Classical spins with Kitaev and single-ion terms on the kagome lattice, with J₁, K₁ and A

The infinite kagome lattice consists of the integer points (x, y) with x and y not both even, with metric R² = x² + xy + y². Each site has a classical unit vector S in three dimensions, and each pair of class 1 has the energy J₁ S·S′ + K₁ S_γS′_γ. For the separation (x, y) from S to S′, n is the shortest integer vector along (x + y, −x, −y), and γ is the axis on which n vanishes. Each site adds A(S_x + S_y + S_z)².

class | R² | example | pairs per site
1 | 1 | (1,0) to (0,1) | 2

Bound the ground-state energy per site, E₀, for (J₁, K₁, A) = (−1, 2, 3), (−6, 5, −1), (1, −3, 3) and (1, 6, −1).

Decimal bounds are rounded outwards (lower ones down, upper ones up). Gaps come from the printed bounds.

The Luttinger–Tisza method relaxes |S| = 1 on every site to ⟨|S|²⟩ = 1 on average. The energy is then a quadratic form in Fourier modes, so E₀ ≥ min λ(k), where λ is the lowest eigenvalue of Λ = ½ Σ M e^(ik·r), summed over the separations r from one sublattice to another, with M the matrix of a bond S·MS′ (and twice the single-ion matrix at r = 0). Here k·r = ux + vy, and the sublattices are those of (0,1), (1,0) and (1,1). The nonzero upper entries are
Λ(1x,1x) = Λ(1x,1y) = Λ(1x,1z) = Λ(1y,1y) = Λ(1y,1z) = Λ(1z,1z) = Λ(2x,2x) = Λ(2x,2y) = Λ(2x,2z) = Λ(2y,2y) = Λ(2y,2z) = Λ(2z,2z) = Λ(3x,3x) = Λ(3x,3y) = Λ(3x,3z) = Λ(3y,3y) = Λ(3y,3z) = Λ(3z,3z) = A
Λ(1x,2x) = J₁ cos(u−v) + K₁ cos(u−v)
Λ(1x,3x) = Λ(1y,3y) = J₁ cos u
Λ(1y,2y) = Λ(1z,2z) = J₁ cos(u−v)
Λ(1z,3z) = J₁ cos u + K₁ cos u
Λ(2x,3x) = Λ(2z,3z) = J₁ cos v
Λ(2y,3y) = J₁ cos v + K₁ cos v

Symmetric points of the zone, with some exact eigenvalues, are:
k₁ = (0°, 0°): −J₁ − K₁, and eight more
k₂ = (90°, 0°): −J₁, 0 (×2), J₁, 3A, and four more
k₃ = (−60°, 60°): (J₁ + K₁)/2, and eight more

For (−1, 2, 3), the largest singular value of M is 1 in class 1, and the single-ion term is at least 0, so term by term E₀ ≥ −2·1 = −2.
In floating point, λ = −1, −1, −0.8551 at the symmetric points. The least found is −1, at k₁ and k₂. A grid of N steps along each reciprocal period misses at most B(2π/N)²/8, where B sums bounds on Λ's second derivatives in those phases. With B = 1, the grids N = 8, 64, 2048 (refined only where needed, in interval arithmetic) each have the least λ = −1, and so prove E₀ ≥ −1.078, −1.0013, −1.0001, in 10 s.
Coplanar spins with periods (2,0), (0,2), pointing along [1,0,−1] at (1,0); [−1,1,0] at (0,1); [0,1,−1] at (1,1), have energies per site, coupling by coupling, of (−1/3, −2/3, 0) and E = −1. So −1.0001 ≤ E₀ ≤ −1. Relative to the size of the upper bound, the gaps were 100% (terms) and 0.010% (Luttinger–Tisza, all from the grid and rounding).

For (−6, 5, −1), the largest singular value of M is 6 in class 1, and the single-ion term is at least −3, so term by term E₀ ≥ −2·6 − 3 = −15.
Here λ = −11.9499, −8.3166, −6.0262 at the symmetric points. The least found is −11.9499, at k₁. With B = 6, the grids N = 8, 64, 8192 each have the least λ = −11.949874, and so prove E₀ ≥ −12.42, −11.9572, −11.9499.
Noncoplanar spins with periods (2,0), (0,2), pointing along [−1049,−1049,−1341] at (1,0); [−1049,−1341,−1049] at (0,1); [−1341,−1049,−1049] at (1,1), have energies (−11.74415, 2.75163, −2.95736) and E ≤ −11.9498. So −11.9499 ≤ E₀ ≤ −11.9498. The gaps were 26% (terms) and 0.00084% (Luttinger–Tisza, all from the grid and rounding).

For (1, −3, 3), the largest singular value of M is 2 in class 1, and the single-ion term is at least 0, so term by term E₀ ≥ −2·2 = −4.
Here λ = −2.1789, −1.1962, −1 at the symmetric points. The least found is −2.1789, at k₁. With B = 3/2, the grids N = 8, 64, 8192 each have the least λ = −2.1789, and so prove E₀ ≥ −2.30, −2.1808, −2.1790.
Noncoplanar spins with periods (2,0), (0,2), pointing along [191,191,−295] at (1,0); [191,−295,191] at (0,1); [−295,191,191] at (1,1), have energies (−0.9527, −1.3681, 0.1419) and E ≤ −2.1789. So −2.1790 ≤ E₀ ≤ −2.1789. The gaps were 84% (terms) and 0.0046% (Luttinger–Tisza, all from the grid and rounding).

For (1, 6, −1), the largest singular value of M is 7 in class 1, and the single-ion term is at least −3, so term by term E₀ ≥ −2·7 − 3 = −17.
Here λ = −8.7903, −8.3723, −6.3423 at the symmetric points. The least found is −8.7903, at k₁. With B = 4, the grids N = 8, 64, 8192 each have the least λ = −8.7903, and so prove E₀ ≥ −9.10, −8.7952, −8.7904.
Coplanar spins with periods (2,0), (0,2), pointing along [−1,1,0] at (1,0); [1435,338,1352] at (0,1); [−338,−1435,−1352] at (1,1), have energies (−0.9832, −5.8854, −1.6270) and E ≤ −8.4956. So −8.7904 ≤ E₀ ≤ −8.4956. The gaps were 100.1% (terms) and 3.5% (Luttinger–Tisza).